A moment bootstrap for the ionic Hubbard model on the chain at n = 3/2

Spin-½ electrons move on an infinite one-dimensional lattice with sites A and B in each cell. Each cell's bonds, with the far end's cell offset in brackets, are A–B, B–A(1). Each site has two bonds.

  H = −Σ_bonds t T_ij + Σ_sites [U d_i + ε n_i],

with T_ij = Σ_σ (c†_iσ c_jσ + h.c.), n_i = n_i↑ + n_i↓ and d_i = n_i↑ n_i↓. Here t = 1 and U = 8; ε = −1 on A; ε = 1 on B. There are n = 3/2 electrons per site, or 3 per cell, and e is the ground-state energy per site. Which families of operators raise the lower bound on e most?

Bounds on e are rounded outwards (lower ones down, upper ones up). Gaps and percentages come from the rounded bounds.

For any operators O_a, the matrix ⟨O_a† O_b⟩ is positive semidefinite. The expectation values (moments) of a ground state averaged over the symmetries of H obey this. So the least energy of all symmetric moments that do, and that have the given density, is a lower bound, which a sum of squares certifies. Sites are named by position, so B1 is site B of cell 1. The equations of motion
  [c↑(A1), H] = −[c↑(B0) + c↑(A1) + c↑(B1)] + 8 n↓(A1) c↑(A1),
  [c↑(B0), H] = −[c↑(A0) + c↑(A1)] + c↑(B0) + 8 n↓(B0) c↑(B0)
suggest which O to try.

Positive density matrices on single bonds, kept throughout, give e ≥ 2.88196. At that optimum the amplitudes g = ⟨c†_i↑ c_j↑⟩ around site A have Σg² = 2 × 0.224² ≈ 0.100, within Pauli's limit ⟨n↑⟩(1 − ⟨n↑⟩) = 0.862 × 0.138 ≈ 0.119. Operators are taken from windows: those of radius 0 to 4, counted in bonds, around the sites A0 B0 hold 2, 4, 6, 8 and 10 sites. Taking as O every c_i and c†_i in the largest window gives 2.96027. That optimum has Σg² = 2 × 0.200² ≈ 0.080. The site is empty, spin up, spin down or doubly occupied with probabilities 0, 0.1295, 0.1295 and 0.741, for which Cauchy–Schwarz allows 0.1295(√0 + √0.741)² ≈ 0.096. Adding b_iσ = (2n_i,−σ − 1)c_iσ gives 3.04391. With windows of radius 0, 1, 2, 3 and 4 this bound is 2.88196, 3.01982, 3.03261, 3.03941 and 3.04391.

Upper bounds come from trial states. Uncorrelated sites, filled at random so as to minimize just the on-site terms, have energy 3.5. A Hartree–Fock state (local spins up to 0.41, a net spin of 0.03 per site) gives e ≤ 3.15560. Matrix-product states of bond dimension 16, 40 and 100 give e ≤ 3.12631, 3.12605 and 3.12603. A gap is the distance from a lower bound to 3.12603, relative to the energy 3.5 − 3.12603 = 0.37397 gained over the uncorrelated sites.

Each round now tries every remaining family and keeps the best. One-site operators fill the window of radius 4, and the others that of radius 3, which has 7 bonds. Here a pair i, j is a bond; a triple i, j, k is any three connected sites; l is two bonds from i; ñ_i = n_i − 1; S is the spin. Adjoints and all spin components are included. The 3-site ρ is the density matrix of the sites A0 B0 A1 and B0 A1 B1. A ground state also has ⟨[H, O]⟩ = 0, which is tried for number-conserving O of low degree whose equation needs no new moments. Each entry is the rise of the rounded lower bound, in percent of the distance 0.08212 from 3.04391 to the upper bound, and 0 stands for anything under 0.05.
family | new moments at first | round 1 | round 2 | round 3 | round 4 | round 5 | round 6
{n_i, n_i², S_i, c†_i c_j} | 128 | 41.5 | 0 | 0.2 | 0.4 | 0.1 | 0
{c_i c_i, c_i c_j} | 44 | 5.7 | 0 | 0.1 | 0 | 0.1 | 0
ñ_i c_j | 88 | 43.7 | 2.0 | 3.0 | 1.8 | kept | kept
S_i c_j | 112 | 73.5 | kept | kept | kept | kept | kept
c†_i c_j c_j | 88 | 2.4 | 2.6 | 1.6 | 0.6 | 0.6 | 0.4
S_i S_j | 25 | 0 | 0 | 0 | 0 | 0 | 0
ñ_i ñ_j | 11 | 0 | 0 | 0 | 0 | 0 | 0
c†_i c_j c_k | 373 | 29.7 | 8.2 | kept | kept | kept | kept
S_i c_l | 100 | 14.0 | 4.8 | 3.3 | kept | kept | kept
3-site ρ | 94 | 59.3 | 4.7 | 2.1 | 1.4 | 0.7 | kept
⟨[H, O]⟩ = 0 | 0 | 3.4 | 0.6 | 0.6 | 0.3 | 0.1 | 0.1
Most of what 3-site ρ offered in round 1 is also supplied by S_i c_j. Most of what ñ_i c_j offered in round 1 is also supplied by S_i c_j.

In the ladder each row adds to those above it. The last columns are some uncertified means at one optimum. Sums and limits use their unrounded values.
added | moments | largest matrix | seconds for this solve alone | lower bound | gap | d_i on A | n_i on A | d_i on B | T_ij | S_i·S_j | Σg² | its Cauchy–Schwarz limit
bonds only | 14 | 4 | <0.1 | 2.88196 | 65% | 0.724 | 1.724 | 0.276 | 0.894 | 0.000 | 0.100 | 0.100
c_i | 26 | 10 | <0.1 | 2.96027 | 44% | 0.741 | 1.741 | 0.259 | 0.799 | −0.006 | 0.080 | 0.096
b_i | 54 | 20 | <0.1 | 3.04391 | 22% | 0.723 | 1.723 | 0.279 | 0.740 | −0.056 | 0.068 | 0.103
S_i c_j | 166 | 34 | <0.1 | 3.10427 | 5.8% | 0.766 | 1.764 | 0.242 | 0.663 | −0.057 | 0.055 | 0.099
c†_i c_j c_k | 699 | 70 | 0.8 | 3.11100 | 4.0% | 0.772 | 1.769 | 0.236 | 0.651 | −0.050 | 0.053 | 0.098
S_i c_l | 992 | 82 | 2 | 3.11370 | 3.3% | 0.773 | 1.771 | 0.234 | 0.646 | −0.050 | 0.052 | 0.097
ñ_i c_j | 1237 | 96 | 3 | 3.11517 | 2.9% | 0.776 | 1.773 | 0.232 | 0.643 | −0.050 | 0.052 | 0.097
3-site ρ | 1279 | 96 | 3 | 3.11575 | 2.7% | 0.777 | 1.774 | 0.231 | 0.641 | −0.050 | 0.051 | 0.096
c†_i c_j c_j | 1562 | 110 | 4 | 3.11605 | 2.7% | 0.778 | 1.775 | 0.230 | 0.640 | −0.050 | 0.051 | 0.096
all the others at once | 1787 | 110 | 4 | 3.11630 | 2.6% | 0.780 | 1.777 | 0.228 | 0.639 | −0.050 | 0.051 | 0.096

From the bound 3.11605 after round 6, leaving out S_i c_j costs 0.00279; c†_i c_j c_k costs 0.00233; b_i costs 0.00177; c_i costs 0.00158; S_i c_l costs 0.00129; ñ_i c_j costs 0.00089; 3-site ρ costs 0.00039; c†_i c_j c_j costs 0.00030.

The gap 0.00973 of the best bound splits among the terms of H by the difference of their uncertified means:
term | coefficient per site | mean in the bound | in the best trial state | part of the gap
d_i on A | 4 | 0.78015 | 0.79198 | 0.04732
n_i on A | −0.5 | 1.77696 | 1.78897 | −0.00601
d_i on B | 4 | 0.22801 | 0.21525 | −0.05104
n_i on B | 0.5 | 1.22304 | 1.21103 | −0.00601
T_ij | −1 | 0.63936 | 0.61391 | 0.02545
These approximate parts add up to 0.00971.

Result: 3.11630 ≤ e ≤ 3.12603, a gap of 2.6%. The best mean-field energy found, 3.15560, is too high by 0.02957 to 0.03930.